A moment hierarchy for spins 1 on a ring of 20

All 20 sites have spin s = 1. H = Σ J Sᵢ·Sⱼ over 20 bonds:
J = 1 on the path 1–2–…–20, 1–20
It has 3.5×10⁹ states and 40 site symmetries. Enclose its ground-state energy E₀.

Bounds are rounded outwards (lower ones down, upper ones up). Gaps and percentages come from the printed bounds.

Luttinger–Tisza. The matrix J has det(x − J) = x²(x + 2)(x − 2)(x² + x − 1)²(x² − x − 1)²(x⁴ − 5x² + 5)². Its lowest eigenvalue is −2, so J + μ ⪰ 0 for μ = 2. Then H + ½Σ μSᵢ² is a sum of squares, and E₀ ≥ −½Σ μ s(s+1) = −½(20×2×2) ≥ −40.000. With s² instead, unentangled states have ⟨H⟩ ≥ −20.000.

Or split H into solvable pieces and their symmetry images, and add up the minima. S(A) sums the spins on the sites A:
  0.5 S₁·S(2,20) ≥ −0.5×1×(2 + 1) = −1.5 [20 images]
Pairs in several pieces get their full J: 2×0.5 = 1 on 1–2 (and pairs equivalent by symmetry). So E₀ ≥ −20×1.5 = −30. Luttinger–Tisza's optimum would make 0.5 S₁·S(2,20) ≈ −2.00, below its minimum.

Singlets on 1–20, 2–3, 4–5, 6–7, 8–9, 10–11, 12–13, 14–15, 16–17, 18–19 give E₀ ≤ −10×2 = −20.

Matrix-product states of spin 0 keeping 10, 30 and 100 multiplets (2 s) certify E₀ ≤ −28.021, −28.040 and −28.040. From below, minimize ⟨H⟩ over moments that obey ⟨O†O⟩ ≥ 0 for O in a growing span of operators, and two commutator conditions that any ground state meets. Quadratics are Sᵢ·Sⱼ, Sᵢ×Sⱼ and the symmetric traceless tensors SᵢᵃSⱼᵇ (also with i = j). Gaps are relative to the best trial energy, −28.040:
  the identity and the 20 spins, which is Luttinger–Tisza with the best μ (10 moments, <0.1 s): E₀ ≥ −40.000, gap 43%
  + quadratics on the 20 bonds (57 moments, <0.1 s): E₀ ≥ −28.908, gap 3.1%
  + quadratics on 40 pairs within distance 2 (116 moments, 0.1 s): E₀ ≥ −28.716, gap 2.4%
  + quadratics on all 190 pairs (540 moments, 1 s): E₀ ≥ −28.365, gap 1.2%
  + ⟨[H, Sᵢ·Sⱼ×Sₖ]⟩ = 0 (540 moments, 1 s): E₀ ≥ −28.347, gap 1.1%
  + ⟨[O†, [H, O]]⟩ ≥ 0 (540 moments, 2 s): E₀ ≥ −28.261, gap 0.79%
  + Sᵢ(Sⱼ·Sₖ) and Sᵢ·Sⱼ×Sₖ on connected sites (709 moments, 3 s): E₀ ≥ −28.119, gap 0.28%
So −1.4060 ≤ E₀/20 ≤ −1.4020. Entanglement gains at least −20 + 28.04 = 8.04, and the enclosure's width, 0.079, is 0.98% of that.

The quadratics gain 11.635 in reaching −28.365. That bound falls to −28.751 (3% of the gain lost) without Sᵢ·Sⱼ, falls to −32.508 (36% of the gain lost) without Sᵢ×Sⱼ and falls to −28.398 (under 1% of the gain lost) without the tensors.

Uncertified mean ⟨Sᵢ·Sⱼ⟩ in the last relaxation (trial state in brackets):
  distance 1: −1.406 (−1.402) on 20 pairs like 1–2
  distance 2: 0.757 (0.756) on 20 pairs like 1–3
  distance 3: −0.587 (−0.588) on 20 pairs like 1–4
  distance 4: 0.437 (0.434) on 20 pairs like 1–5
  distance 5: −0.357 (−0.354) on 20 pairs like 1–6
  distance 6: 0.295 (0.288) on 20 pairs like 1–7
  distance 7: −0.259 (−0.249) on 20 pairs like 1–8
  distance 8: 0.233 (0.220) on 20 pairs like 1–9
  distance 9: −0.220 (−0.205) on 20 pairs like 1–10
  distance 10: 0.215 (0.199) on 10 pairs like 1–11
The pieces' gap of 7.0% arises as the trial state's unrounded correlations give 0.5 S₁·S(2,20) ≈ −1.40 against −1.5.

With ⟨H⟩ at most the trial energy, quadratics and commutators certify that in any ground state ⟨Sᵢ·Sⱼ⟩, averaged over the 20 pairs like 1–3, is in [0.686, 0.821], out of [−2, 1]. Likewise S(S+1) ≤ 2.3, so the total spin is at most 1. As no loop is frustrated, Lieb–Mattis does better, and gives exactly 0.